Second-order bounds on the C3–C5 midpoint density in spiropentane

Spiropentane, C₅H₈, has the SMILES C1CC12CC2, whose order numbers its heavy atoms. The conformer taken has these (x, y, z) in Å and their images under x → −x and y → −y: C1 (0.76, 0, 1.27), C3 (0, 0, 0), C4 (0, 0.76, −1.27), H on C1 (1.27, 0.91, 1.58), H on C4 (−0.91, 1.27, −1.58). Ĥ is the Coulomb Hamiltonian of 10 electrons (28 more are frozen) in 8 orbitals: 2a₂² 8a₁² 4b₁² 4b₂² 9a₁² of Hartree–Fock (RHF) in cc-pVDZ, and the span of their 3 most occupied MP2 natural virtuals. Its rounded integrals define a finite-basis problem, not the continuum one. Energies are in Eh, with totals counted from E(RHF) = −193.931 Eh. The Fock levels are 2a₂ −0.500 (54% on H), 8a₁ −0.488, 4b₁ −0.411, 4b₂ −0.411, 9a₁ −0.389, 5b₁ 0.464, 5b₂ 0.464 and 10a₁ 0.663. Percentages are uncertified weights of orbitals on atoms (all H together) and, below, of vectors in excitations i → a of the RHF determinant (only the largest are listed).

ψ is the lowest of 318 ¹A₁ states (in C₂v), and A is the C3–C5 midpoint density, the density of all electrons halfway between those nuclei, averaged over its C₂v images (in a₀⁻³). Operators are projected on these states. Enclose ⟨A⟩ in ψ with a width quadratic in the error of the trial states φ: the normalized Møller–Plesset wavefunctions through a given order. A sharp floor under the second level may be used. Bounds are rounded outwards. Widths are taken from the printed bounds; other table entries, intermediate steps and diagnostics use unrounded values.

As exceptions, shares of the width and ratios quoted in the text come from the printed numbers. The bound s on the sine of φ's angle to ψ is rounded up.

The one-electron matrix of A has the rounded eigenvalues 0 (×6), 0.01376, 0.03024, and the frozen electrons add 0.17412. Filling the unrounded ones from either end with 5 pairs gives A₋ = 0.1741 ≤ A ≤ A₊ = 0.2622. The second ¹A₁ level (45% 4b₁ → 5b₁), rounded down, is β = 0.540. A verified Cholesky factorization of Ĥ − β plus a rank-one term proves that only ψ lies below it (this step needs the whole matrix, and is not timed below). Let E and a be the means in φ, r = (Ĥ − E)φ, σ = ‖r‖ and f = (A − a)φ. By Temple and Eckart, the sine of φ's angle to ψ is at most s = σ/√(σ² + (β − E)²).

For x ⊥ φ, subtracting [Ĥ, |x⟩⟨φ| − |φ⟩⟨x|] from A leaves ⟨A⟩ unchanged since ψ is an eigenstate (the hypervirial theorem). In φ, the mean becomes a′ = a − 2⟨r, x⟩ and the spread ρ = ‖f − Kx‖, where K is Ĥ − E projected off φ. Splitting ψ along and across φ then puts ⟨A⟩ between a′ ∓ 2sρ + s²(A∓ − a′ ∓ 2σ‖x‖), and solving Kx ≈ f removes the term linear in s.

Order 2 has E = −0.0280 and σ = 0.02389, so s = 0.02389/√(0.02389² + 0.5680²) ≈ 0.0421. It has a = 0.248767, ‖f‖ = 0.01182 and ⟨r, f⟩ = 4.34×10⁻⁵. On f, K has mean 0.72739 and root mean square 0.75583, so the best multiple is x = (0.72739/0.75583²) f = 1.27 f, with ρ = 0.01182×√(1 − (0.72739/0.75583)²) ≈ 0.00321. With x minimizing ρ among m vectors f, Kf, …:
m | ms | ρ | ‖x‖ | a′ | 2sρ | lower | upper
0 | – | 0.0118 | 0 | 0.248767 | 0.000994 | 0.2476 | 0.2498
1 | 0.5 | 0.00321 | 0.0151 | 0.248656 | 0.000270 | 0.24825 | 0.24896
2 | 2 | 0.00110 | 0.0170 | 0.248672 | 9.25×10⁻⁵ | 0.24844 | 0.24879
4 | 4 | 0.000232 | 0.0175 | 0.248682 | 1.95×10⁻⁵ | 0.24852 | 0.24873
8 | 6 | 8.32×10⁻⁶ | 0.0175 | 0.248680 | 7.00×10⁻⁷ | 0.24854 | 0.24871

At m = 8 the bounds are 0.248680 − 7.00×10⁻⁷ − 0.00177×(0.07458 + 0.00084) and 0.248680 + 7.00×10⁻⁷ + 0.00177×(0.01352 + 0.00084). The two terms in ρ are then 0.82% of the width, against 90% at m = 0. The last x is 54% 9a₁ → 10a₁ and 39% 4b₂ → 5b₂, and its largest contributions to a′ − a are −2.6×10⁻⁵ (4b₂² → 5b₂²), −1.9×10⁻⁵ (4b₂ → 5b₂) and −1.9×10⁻⁵ (4b₂ 9a₁ → 5b₂ 10a₁).

Diagonalization gives 0.2486747, from which these errors are counted. Each row uses the first m within 15% of its best width, and the last column divides its width by 0.000382, the distance from RHF's 0.249057 to the uncertified true 0.248675 (A₋ or A₊ marks a bound no better than that):
φ | dimension | σ | s | error of a | of the last a′ | width at m = 0 | m used | lower | upper | relative width
RHF | 1 | 0.188 | 0.329 | 0.00038 | 0.00034 | 0.026 | 4 | 0.239 | 0.252 | 34
order 1 | 41 | 0.0638 | 0.113 | 0.00023 | 3.9×10⁻⁵ | 0.0064 | 4 | 0.2476 | 0.2490 | 3.7
order 2 | 244 | 0.0239 | 0.0421 | 9.2×10⁻⁵ | 5.1×10⁻⁶ | 0.0022 | 8 | 0.24854 | 0.24871 | 0.45
order 3 | 318 | 0.00923 | 0.0163 | 3.4×10⁻⁵ | 7.2×10⁻⁷ | 0.00080 | 8 | 0.248655 | 0.248680 | 0.065
order 4 | 318 | 0.00356 | 0.00627 | 1.2×10⁻⁵ | 1.0×10⁻⁷ | 0.00031 | 8 | 0.2486718 | 0.2486755 | 0.0097
order 6 | 318 | 0.000499 | 0.000879 | 1.1×10⁻⁶ | <10⁻⁸ | 4.3×10⁻⁵ | 16 | 0.2486746 | 0.2486748 | 0.00052

From order 1 to order 6, s falls 130-fold, the plain width 150-fold and the corrected one 7000-fold. The RHF value, 0.24905661, is first excluded by order 1, and order 6 proves that correlation in this space lowers ⟨A⟩ by 0.0003818 to 0.0003821 a₀⁻³. Of the uncertified shift, −0.000382, changes of occupation (chiefly 8a₁ −0.011, 4b₁ −0.009, 9a₁ −0.018, 5b₁ +0.020 and 5b₂ +0.020) supply −0.000340. The other −0.000042 is off-diagonal, A_pq times the density matrix, with its largest term from 4b₂–5b₂ (2×0.00440×(−0.00476) ≈ −4.2×10⁻⁵).